Density-matrix bounds for the maleimide radical anion (C₄H₃NO₂⁻) as the C1–O1 bond stretches, (7e, 7o)

The model geometry is planar C2v, with these bond lengths in Å: C1–O1, C4–O2 1.25; C1–C2, C3–C4 1.42; C1–N, C4–N 1.39; C2–C3 1.38; C2–H1, C3–H2 1.08; N–H3 1.01. Angles: C4–N–C1 112°, O1–C1–N 123°, H1–C2–C1 124°. From there C1–O1 is set to r = 1.1, 1.25, 1.5, 1.8, 2.1, 2.5 and 3.1 Å, the pieces moving rigidly. At each point H is the Coulomb Hamiltonian of 7 electrons in the 7 natural orbitals of a ²A″ CASSCF/6-31G solution, with 22 inner orbitals (19 a′, 3 a″) kept full. This finite model is defined by its integrals in double precision, and its lower bounds say nothing about the continuum.

Orbitals at 1.25 Å (Cs labels; main atomic weights):
1 (a′): σ(C1–C2); C2 2p 37%, C1 2p 25%, C1 2s 22%
2 (a′): σ(C1–O1); O1 2p 60%, C1 2p 29%
3 (a″): π(C1–O1); O1 2p 66%, C1 2p 29%
4 (a″): mixed π; C2 2p 30%, C3 2p 21%, O1 2p 17%
5 (a″): π*(C–O, C–C, C–N); C1 2p 45%, C2 2p 18%, non-valence 11%
6 (a′): σ*(C1–O1); C1 2s 31%, O1 2p 25%, C1 2p 21%
7 (a′): σ*(C1–C2); C1 2p 35%, C2 2p 28%, C2 2s 18%

E(r) is H's lowest doublet eigenvalue, in millihartree (mEh) from −357.241 hartree. The correlation energy will mean its depth below Φ, the high-spin determinant of these orbitals with most weight in that state. How do the lower bounds hold up along this path, and what do they prove about its shape?

Energy bounds are rounded outwards (lower ones down, upper ones up). The gaps and percentages that follow come from the printed numbers.

⟨H⟩ is linear in the one- and two-electron density matrices (the moments), so its minimum under conditions that every state obeys is a lower bound, here certified in interval arithmetic. The minimizing moments are called the optimum. With annihilators a, occupations n = a†a and their total N, ⟨B†B⟩ ≥ 0 for any linear combination B of monomials aa (D), a†a† (Q) or a†a (G). For aaa (T1) or a†aa (T2), the three-electron terms cancel in ⟨B†B + BB†⟩ ≥ 0. With S_z = S = 1/2, the sum rules are ⟨X(N↑ − 4)⟩ = ⟨X(N↓ − 3)⟩ = ⟨XS₊⟩ = 0 for X = 1 or a†a.

Full CI gives the trial state Ψ (²A″), which is numerically exact, so the gaps below are the lower bounds' own slack.
r | natural occupations | weight of Φ | correlation energy | E ≤
1.1 Å | 1.99 1.98 1.97 1.00 0.03 0.02 0.01 | 0.97 | 73.6 | −32.623
1.25 Å | 1.99 1.98 1.96 1.00 0.04 0.03 0.01 | 0.95 | 86.3 | −86.304
1.5 Å | 1.98 1.95 1.94 1.01 0.05 0.05 0.02 | 0.93 | 108 | −56.881
1.8 Å | 1.98 1.91 1.89 1.03 0.12 0.06 0.02 | 0.88 | 136 | 14.39
2.1 Å | 1.98 1.92 1.77 1.01 0.23 0.07 0.02 | 0.83 | 141 | 64.265
2.5 Å | 1.98 1.92 1.51 1.00 0.50 0.08 0.02 | 0.66 | 191 | 97.134
3.1 Å | 1.98 1.92 1.19 1.00 0.81 0.08 0.02 | 0.46 | 276 | 110.708
At 3.1 Å, Φ is a poor reference. It may lie well above the Hartree–Fock determinant, which would make the relative gaps there look smaller.

Lower bounds, with each gap as a share of the correlation energy:
r | DQ | DQG | DQG+T1 | DQG+T1+T2
1.1 Å | −225.2 (262%) | −37.72 (6.9%) | −33.783 (1.6%) | −32.756 (0.18%)
1.25 Å | −326 (278%) | −92.47 (7.1%) | −88.015 (2.0%) | −86.585 (0.33%)
1.5 Å | −398 (316%) | −65.87 (8.3%) | −60.23 (3.1%) | −57.676 (0.74%)
1.8 Å | −528 (399%) | −1.27 (12%) | 6.87 (5.5%) | 12.20 (1.6%)
2.1 Å | −705 (546%) | 46.96 (12%) | 58.64 (4.0%) | 63.365 (0.64%)
2.5 Å | −786 (462%) | 79.41 (9.3%) | 91.81 (2.8%) | 96.363 (0.40%)
3.1 Å | −852 (349%) | 92.12 (6.7%) | 105.70 (1.8%) | 110.075 (0.23%)
mean seconds | 0.6 | 1.0 | 2.3 | 15

Next is the DQG optimum, uncertified. An eigenvalue is the least value of a condition's mean square over B with coefficients of norm 1 (– if above −10⁻⁵).
r | DQG gap | largest difference from Ψ's occupations | T1 eigenvalue | T2 eigenvalue | gap closed by T1
1.1 Å | 5.097 | 0.0042 | −0.0033 | −0.0045 | 77%
1.25 Å | 6.166 | 0.0065 | −0.0047 | −0.0060 | 72%
1.5 Å | 8.989 | 0.013 | −0.0073 | −0.0097 | 63%
1.8 Å | 15.66 | 0.035 | −0.016 | −0.020 | 52%
2.1 Å | 17.305 | 0.071 | −0.026 | −0.033 | 67%
2.5 Å | 17.724 | 0.12 | −0.035 | −0.044 | 70%
3.1 Å | 18.588 | 0.15 | −0.031 | −0.032 | 73%

At 1.25 Å, Ψ has the leading weights |2221000⟩ 0.954, |2111110⟩ 0.0079, |2201200⟩ 0.0077 (digits are occupations of that point's natural orbitals, in order). The DQG optimum violates T1, for example on orbitals 2 [σ(C1–O1)], 6 [σ*(C1–O1)] and 7 [σ*(C1–C2)]. For B = a₇↓a₆↓a₂↓ (braces are anticommutators), {B†, B} = n₂↓n₆↓n₇↓ + (1−n₂↓)(1−n₆↓)(1−n₇↓) = 1 − n₂↓ − n₆↓ − n₇↓ + n₂↓n₆↓ + n₂↓n₇↓ + n₆↓n₇↓ has the mean 0.0004 in Ψ, but −0.0013 in that optimum. Alone, this inequality gives E ≥ −92.44, closing 0.5% of the gap.

That optimum also violates T2, for example on orbitals 1 [σ(C1–C2)], 2 [σ(C1–O1)], 6 [σ*(C1–O1)] and 7 [σ*(C1–C2)]. Take B₁ = a†₆↓a₇↑a₁↑ and B₂ = a†₁↓a₂↑a₁↑.
rounded mean of | Ψ | DQG
{B₁†, B₁} = n₁↑(1−n₆↓)n₇↑ + (1−n₁↑)n₆↓(1−n₇↑) = n₆↓ − n₁↑n₆↓ + n₁↑n₇↑ − n₆↓n₇↑ | 0.0020 | 0.0023
{B₂†, B₂} = n₁↑(1−n₁↓)n₂↑ + (1−n₁↑)n₁↓(1−n₂↑) | 0.0022 | 0.0003
{B₁†, B₂} = [n₁↑ + (1−n₁↑)]a†₁↓a†₇↑a₆↓a₂↑ = a†₁↓a†₇↑a₆↓a₂↑ | 0.0006 | 0.0024
In the last column the cross term's size exceeds the Cauchy–Schwarz limit √(0.0023×0.0003) = 0.0008. For B = B₁ − B₂, ⟨B†B + BB†⟩ = 0.0023 + 0.0003 − 2×0.0024 = −0.0022, against 0.0030 in Ψ. Alone, this 2×2 block gives E ≥ −92.45, closing 0.3% of the gap.

At 3.1 Å, where the DQG gap is largest in mEh, Ψ has the leading weights |2221000⟩ 0.457, |2201200⟩ 0.275, |2211100⟩ 0.207. The DQG optimum violates T1, for example on orbitals 3 [σ(C1–O1)] and 5 [σ*(C1–O1)]. For B = a₅↓a₅↑a₃↓, {B†, B} = n₃↓n₅↑n₅↓ + (1−n₃↓)(1−n₅↑)(1−n₅↓) = 1 − n₃↓ − n₅↑ − n₅↓ + n₃↓n₅↑ + n₃↓n₅↓ + n₅↑n₅↓ has the mean 0.001 in Ψ, but −0.019 in that optimum. Alone, this inequality gives E ≥ 92.20, closing 0.4% of the gap.

That optimum also violates T2, for example on orbitals 2 [π(C1–C2)], 3 [σ(C1–O1)] and 5 [σ*(C1–O1)]. Take B₁ = a†₂↓a₅↓a₅↑, B₂ = a†₂↓a₃↓a₃↑ and B₃ = a†₂↓a₅↓a₃↑.
rounded mean of | Ψ | DQG
{B₁†, B₁} = (1−n₂↓)n₅↑n₅↓ + n₂↓(1−n₅↑)(1−n₅↓) = n₂↓ − n₂↓n₅↑ − n₂↓n₅↓ + n₅↑n₅↓ | 0.473 | 0.434
{B₂†, B₂} = (1−n₂↓)n₃↑n₃↓ + n₂↓(1−n₃↑)(1−n₃↓) | 0.295 | 0.274
{B₃†, B₃} = (1−n₂↓)n₃↑n₅↓ + n₂↓(1−n₃↑)(1−n₅↓) | 0.039 | 0.031
{B₁†, B₂} = [(1−n₂↓) + n₂↓]a†₅↑a†₅↓a₃↓a₃↑ = a†₅↑a†₅↓a₃↓a₃↑ | −0.371 | −0.338
{B₁†, B₃} = [(1−n₂↓)n₅↓ − n₂↓(1−n₅↓)]a†₅↑a₃↑ = −(n₂↓ − n₅↓)a†₅↑a₃↑ | −0.124 | −0.095
{B₂†, B₃} = [(1−n₂↓)n₃↑ − n₂↓(1−n₃↑)]a†₃↓a₅↓ = −(n₂↓ − n₃↑)a†₃↓a₅↓ | 0.094 | 0.040
For B = B₁ + B₂ + B₃, the last column gives ⟨B†B + BB†⟩ = 0.434 + 0.274 + 0.031 − 2×0.338 − 2×0.095 + 2×0.040 = −0.047, against 0.005 in Ψ. Alone, this 3×3 block gives E ≥ 92.16, closing 0.2% of the gap.

One point's lower bound and another's upper bound enclose E(3.1 Å) − E(1.25 Å), which the trial energies put at 197.012.
conditions | at least | at most | width over that
DQG | 92.12 − (−86.304) = 178.424 | 110.708 − (−92.47) = 203.178 | 13%
DQG+T1 | 105.70 − (−86.304) = 192.004 | 110.708 − (−88.015) = 198.723 | 3.4%
DQG+T1+T2 | 110.075 − (−86.304) = 196.379 | 110.708 − (−86.585) = 197.293 | 0.46%
DQG proves that 1.25 Å is the lowest of these points in this orbital space, whereas DQ cannot rule out 1.1 Å, 1.5 Å, 1.8 Å, 2.1 Å, 2.5 Å or 3.1 Å.